Quantum bond vibrations in a C₁₆H₁₂ skeleton with two six-membered rings and one eight-membered ring

In a Su–Schrieffer–Heeger model without Coulomb terms, 16 π electrons in all, each of spin ½, move on 16 carbon atoms, bonded along 1–2–3–4–5–6–1, 3–12–11–10–9–8–7–4, 7–16–15–14–13–8. The one-electron matrix h has −t on each of the 18 bonds, and each t is the coordinate of its own untruncated oscillator, with the potential (t − 1)²/κ and the quantum ω. In units of an unstrained bond's hopping, κ = 0.8 and ω = 0.1. Enclose the ground energy E, counted from the free oscillators' zero-point energy.

Bounds are rounded outwards (lower ones down, upper ones up), and both terms of a bond's energy are rounded so as to lower it. The tables' gaps come from the printed numbers.

At t = 1, det(x + h) = (x − 1)(x + 1)(x⁷ − x⁶ − 8x⁵ + 5x⁴ + 19x³ − 4x² − 14x − 3)(x⁷ + x⁶ − 8x⁵ − 5x⁴ + 19x³ + 4x² − 14x + 3). The occupied Hückel levels are −2.405, −2.014, −1.704, −1.340, −1.315, −1.000, −0.818, −0.252, which give −21.696. A Lewis structure that doubles 1–6, 2–3, 4–5, 7–16, 8–13, 9–10, 11–12, 14–15, at t = 1.8, gives E ≤ −8·2.8 = −22.4.

At any geometry the electrons' energy is at least −tr|X|, with X = h − μ, and tr|X| ≤ tr(A + XA⁻¹X)/2 for every matrix A > 0. That is quadratic in the t's, so H lies above a set of softened harmonic oscillators. For μ = 0 and a diagonal A, each atom adds −A/2. A bond gains −ct², with c the mean of 1/A on its two atoms, and its ground energy is −c/(1 − κc) + (ω/2)(√(1 − κc) − 1).
A = 2.3, as in McClelland's bound, gives E ≥ −16·1.15 − 18(0.6667 + 0.0097) = −30.5752. Better, take A = 2.2 on the twelve atoms with two bonds and 2.6 on the four atoms with three bonds:
nine bonds of type 2–2: c = 5/11, 1 − κc = 7/11, energy −0.7143 − 0.0102
six bonds of type 2–3: c = 60/143, 1 − κc = 95/143, energy −0.6316 − 0.0093
three bonds of type 3–3: c = 5/13, 1 − κc = 9/13, energy −0.5556 − 0.0084
So E ≥ −(12·2.2 + 4·2.6)/2 − 9·0.7245 − 6·0.6409 − 3·0.564 = −30.4579.

From above, relaxing the bonds to t = 1 + κp, with p the bond order, moves the levels to −3.49, −3.02, −2.57, −1.98, −1.92, −1.49, −1.29, −0.64, at an elastic cost of 5.578. From the unrounded levels, that determinant gives E ≤ −27.210, and mixing in states with one phonon and one electron–hole pair gives E ≤ −27.270 (40 ms). The unrounded levels' HOMO–LUMO gap goes from 0.504 to 1.280. The tables give upper minus lower bound relative to the upper bound's gain over Hückel, here 5.574. The choice A = |X|, with μ at the Fermi level, makes the inequality exact at one geometry. At the relaxed one its diagonal is 2.03, 1.98, 2.27, 2.23, 2.00, 2.02, 2.23, 2.27, 1.91, 1.96, 1.96, 1.91, 1.98, 2.03, 2.02, 2.00. The first two rows are worked above, and each later bound is a separate certificate with a full matrix A.
A | E ≥ | gap
a number | −30.5752 | 59%
by number of bonds | −30.4579 | 57%
|X| with every t ≈ 1.48 | no bound: the oscillators are unstable | undefined
|X| at the relaxed geometry | −27.481 | 3.8%
optimized (9 ms) | −27.478 | 3.7%

At the relaxed geometry the comparison potential touches the true one and is convex, so for classical nuclei that geometry is the global minimum (to 10⁻⁶ in energy). The optimized A leaves frequencies of 0.50 to 0.83 times ω. Against the determinant it loses 0.268, 1.2% of that in the potential's minimum and 98.8% in zero-point energy, while the phonon admixture gains 0.060. Uncertified:
bonds | Hückel p | relaxed t | mean t in the lower bound
1–2, 13–14 | 0.65 | 1.52 | 1.52
1–6, 14–15 | 0.67 | 1.54 | 1.53
2–3, 8–13 | 0.63 | 1.52 | 1.51
3–4, 7–8 | 0.56 | 1.47 | 1.46
3–12, 8–9 | 0.41 | 1.27 | 1.28
4–5, 7–16 | 0.65 | 1.53 | 1.52
4–7 | 0.35 | 1.24 | 1.25
5–6, 15–16 | 0.64 | 1.52 | 1.52
9–10, 11–12 | 0.80 | 1.70 | 1.68
10–11 | 0.47 | 1.29 | 1.31

one change | range of relaxed t | E ≥, relaxed A | E ≥, optimized A | E ≤ | gap
ω = 0.03 | as above | −27.292 | −27.291 | −27.228 | 1.1%
ω = 0.3 | as above | −28.021 | −27.993 | −27.376 | 11%
ω = 0.5 | as above | −28.562 | −28.487 | −27.466 | 18%
ω = 1 | as above | −29.913 | −29.644 | −27.650 | 33%
κ = 0.1 | 1.03 to 1.08 | −22.426 | −22.425 | −22.388 | 5.3%
κ = 0.2 | 1.07 to 1.16 | −23.152 | −23.151 | −23.082 | 5.0%
κ = 0.3 | 1.10 to 1.25 | −23.876 | −23.874 | −23.777 | 4.7%
κ = 1.2 | 1.33 to 2.08 | −30.363 | −30.359 | −30.088 | 3.2%
κ = 1.5 | 1.40 to 2.37 | −32.529 | −32.525 | −32.213 | 3.0%